Contact forces on a line: energy bounds for AAB, AAC and AABC with masses 3 : 1 : 1

Particles on a continuous line, at zero total momentum, have H = Σpᵢ²/2mᵢ − Σgᵢⱼ δ(xᵢ − xⱼ), with ħ = 1, masses m_A = 3, m_B = 1 and m_C = 1, and couplings g_AA = 0, g_AB = 3, g_AC = 2 and g_BC = 1. Like particles are bosons. Bound the bottom E of the spectrum of AAB, AAC and AABC, and test its stability.

Bounds given as decimals are rounded outwards (lower ones down, upper ones up), and decimal values of ε down. Percentages come from the printed numbers.

Pairs. If the kinetic energy is shared out as Σaᵢⱼpᵢⱼ², with pᵢⱼ conjugate to xᵢ − xⱼ, each attractive pair contributes at least −g²/4a. With μ the reduced mass, the naive a = 1/[2μ(N − 1)], for N particles, drops the pairs' overall motion, and Hall and Post's a = (mᵢ + mⱼ)/(2μΣm) does not. Their optimized version also mixes spectators' momenta into each pᵢⱼ (particles are numbered alphabetically). Percentages are gaps to the best upper bound, relative to its size.
For AAB, the attractive pairs AB get a = 1/3 and E ≥ 2 × (−27/4) = −27/2 (79%), or a = 8/21 and E ≥ 2 × (−189/32) = −189/16 (56%). With p₁₃ = (p₁ − p₃)/2 − (3/62)p₂, the shares can be a = 0.55366, rounded down, and E ≥ −8.128 (7.6%).
For AAC, the attractive pairs AC get a = 1/3 and E ≥ 2 × (−3) = −6 (79%), or a = 8/21 and E ≥ 2 × (−21/8) = −21/4 (56%). With p₁₃ = (p₁ − p₃)/2 − (3/62)p₂, the shares can be a = 0.5536, rounded down, and E ≥ −3.613 (7.6%).
For AABC, the attractive pairs AB, AC and BC get a = (2/9, 2/9, 1/3) and E ≥ 2 × (−81/8) + 2 × (−9/2) − 3/4 = −30 (116%), or a = (1/3, 1/3, 1/4) and E ≥ 2 × (−27/4) + 2 × (−3) − 1 = −41/2 (48%). With p₁₃ = (p₁ − p₃)/2 + (1/142)p₂ + (10/71)p₄, p₁₄ = (p₁ − p₄)/2 + (13/96)p₂ + (15/64)p₃ and p₃₄ = (p₃ − p₄)/2 + (25/232)(p₁ + p₂), the shares can be a = (0.4813, 0.3704, 0.2050), rounded down, and E ≥ −15.97 (15%).

Orderings. Cut space into the orderings of the particles, and split each contact's g into shares y and y′ for the two orderings that meet there. In one ordering, give the particles numbers u that step up by y from left to right. Completing the squares |∂ᵢΨ + 2mᵢuᵢΨ|², with Σmu shifted to 0, absorbs those shares and leaves the energy ε = −2[Σmu² − (Σmu)²/Σm], so E ≥ min ε. One choice is y = g/2. Another is Barta's, 2mᵢuᵢ = −∂ᵢ ln ψ for ψ = exp(−Σκᵢⱼ|xᵢ − xⱼ|) with κ = μg, and then ε is ψ's local energy. Mirror images are counted together.
For AAB, κ = 0 (AA) and 9/4 (AB).
ordering | ε for y = g/2 | 2mu from ψ | its ε
AAB | −27/7 | −9/4, −9/4, 9/2 | −189/16
ABA | −27 | −9/4, 0, 9/4 | −27/16
Halving is limited by ABA, where u = (0, 3/2, 3) and E ≥ −2[117/4 − (21/2)²/7] = −27 (257%). Barta's choice is limited by AAB, and gives E ≥ −189/16 (56%).
For AAC, κ = 0 (AA) and 3/2 (AC).
ordering | ε for y = g/2 | 2mu from ψ | its ε
AAC | −12/7 | −3/2, −3/2, 3 | −21/4
ACA | −12 | −3/2, 0, 3/2 | −3/4
Halving is limited by ACA, where u = (0, 1, 2) and E ≥ −2[13 − 7²/7] = −12 (257%). Barta's choice is limited by AAC, and gives E ≥ −21/4 (56%).
For AABC, κ = 0 (AA), 9/4 (AB), 3/2 (AC) and 1/2 (BC).
ordering | ε for y = g/2 | 2mu from ψ | its ε
AABC | −151/16 | −15/4, −15/4, 4, 7/2 | −301/16
AACB | −79/16 | −15/4, −15/4, 5/2, 5 | −325/16
ABAC | −607/16 | −15/4, −1/2, 3/4, 7/2 | −139/16
ABCA | −439/16 | −15/4, −1/2, 1/2, 15/4 | −79/16
ACAB | −367/16 | −15/4, −1/2, −3/4, 5 | −241/16
BAAC | −103/16 | −5, 3/4, 3/4, 7/2 | −301/16
Halving is limited by ABAC, where u = (0, 3/2, 3, 4) and E ≥ −2[181/4 − (29/2)²/8] = −607/16 (174%). Barta's choice is limited by AACB, and gives E ≥ −325/16 (46%).

Best shares. Maximizing min ε, with y + y′ ≥ g at each contact, is a convex problem, whose solution is rounded here. The last column compares its multipliers with the orderings' probabilities in the best one-term trial state, each rounded so that they add up to 1. For AAB:
ordering | y | ε | probability
AAB | 0, 2.18 | −8.147 | 0.726 / 0.615
ABA | 0.82, 0.82 | −8.069 | 0.274 / 0.385
So E ≥ −8.147, and with six decimals in y, E ≥ −8.126 (7.5%, 0.05 s).
For AAC:
ordering | y | ε | probability
AAC | 0, 1.45 | −3.605 | 0.726 / 0.609
ACA | 0.55, 0.55 | −3.630 | 0.274 / 0.391
So E ≥ −3.630, and with six decimals in y, E ≥ −3.612 (7.6%, 0.01 s).
For AABC:
ordering | y | ε | probability
AABC | 0, 2.22, −0.08 | −14.27 | 0.180 / 0.154
AACB | 0, 1.55, 1.08 | −14.28 | 0.136 / 0.116
ABAC | 0.73, 0.78, 1.31 | −14.33 | 0.178 / 0.207
ABCA | 0.97, 0.5, 0.69 | −14.31 | 0.102 / 0.150
ACAB | 0.56, 0.45, 2.03 | −14.25 | 0.155 / 0.157
BAAC | 2.27, 0, 1.44 | −14.29 | 0.249 / 0.216
So E ≥ −14.33, and with six decimals in y, E ≥ −14.29 (3.0%, 0.03 s).

Upper bounds. The state exp(−Σ c × gap between neighbours) is continuous if each rate c depends only on the two groups that the gap separates, and an ordering then has weight Π1/c, as does its mirror image.
For AAB, ψ has c = 9/4 (A|AB) and 9/2 (B|AA), and the weighted mean of its ε gives E ≤ −27/4. Rates (3.2, 4) give −7.417, and a sum of six such terms gives −7.557 (0.3 s).
For AAC, ψ has c = 3/2 (A|AC) and 3 (C|AA), and the weighted mean of its ε gives E ≤ −3. Rates (2.1, 2.7) give −3.296, and a sum of six such terms gives −3.358 (0.2 s).
For AABC, ψ has c = 15/4 (A|ABC), 5 (B|AAC), 7/2 (C|AAB), 15/2 (AA|BC) and 17/4 (AB|AC), and the weighted mean of its ε gives E ≤ −13.03. Rates (4.7, 4.5, 3.4, 7, 5.2) give −13.70, and a sum of six such terms gives −13.87 (2.9 s).

Result. The same method bounds the fragments, whose energies are the break-up thresholds. For AAB, −8.126 ≤ E ≤ −7.557. The thresholds obey E(AB) ≥ −27/8 and E(AA) ≥ 0, so AAB is stable by at least 4.1. For AAC, −3.612 ≤ E ≤ −3.358. The thresholds obey E(AC) ≥ −3/2 and E(AA) ≥ 0, so AAC is stable by at least 1.8. For AABC, −14.29 ≤ E ≤ −13.87. The thresholds obey E(AAB) ≥ −8.13, E(ABC) ≥ −6.06, E(AC) + E(AB) ≥ −4.88 and E(AAC) ≥ −3.62, and the rest are no lower than the last, so AABC is stable by at least 5.7.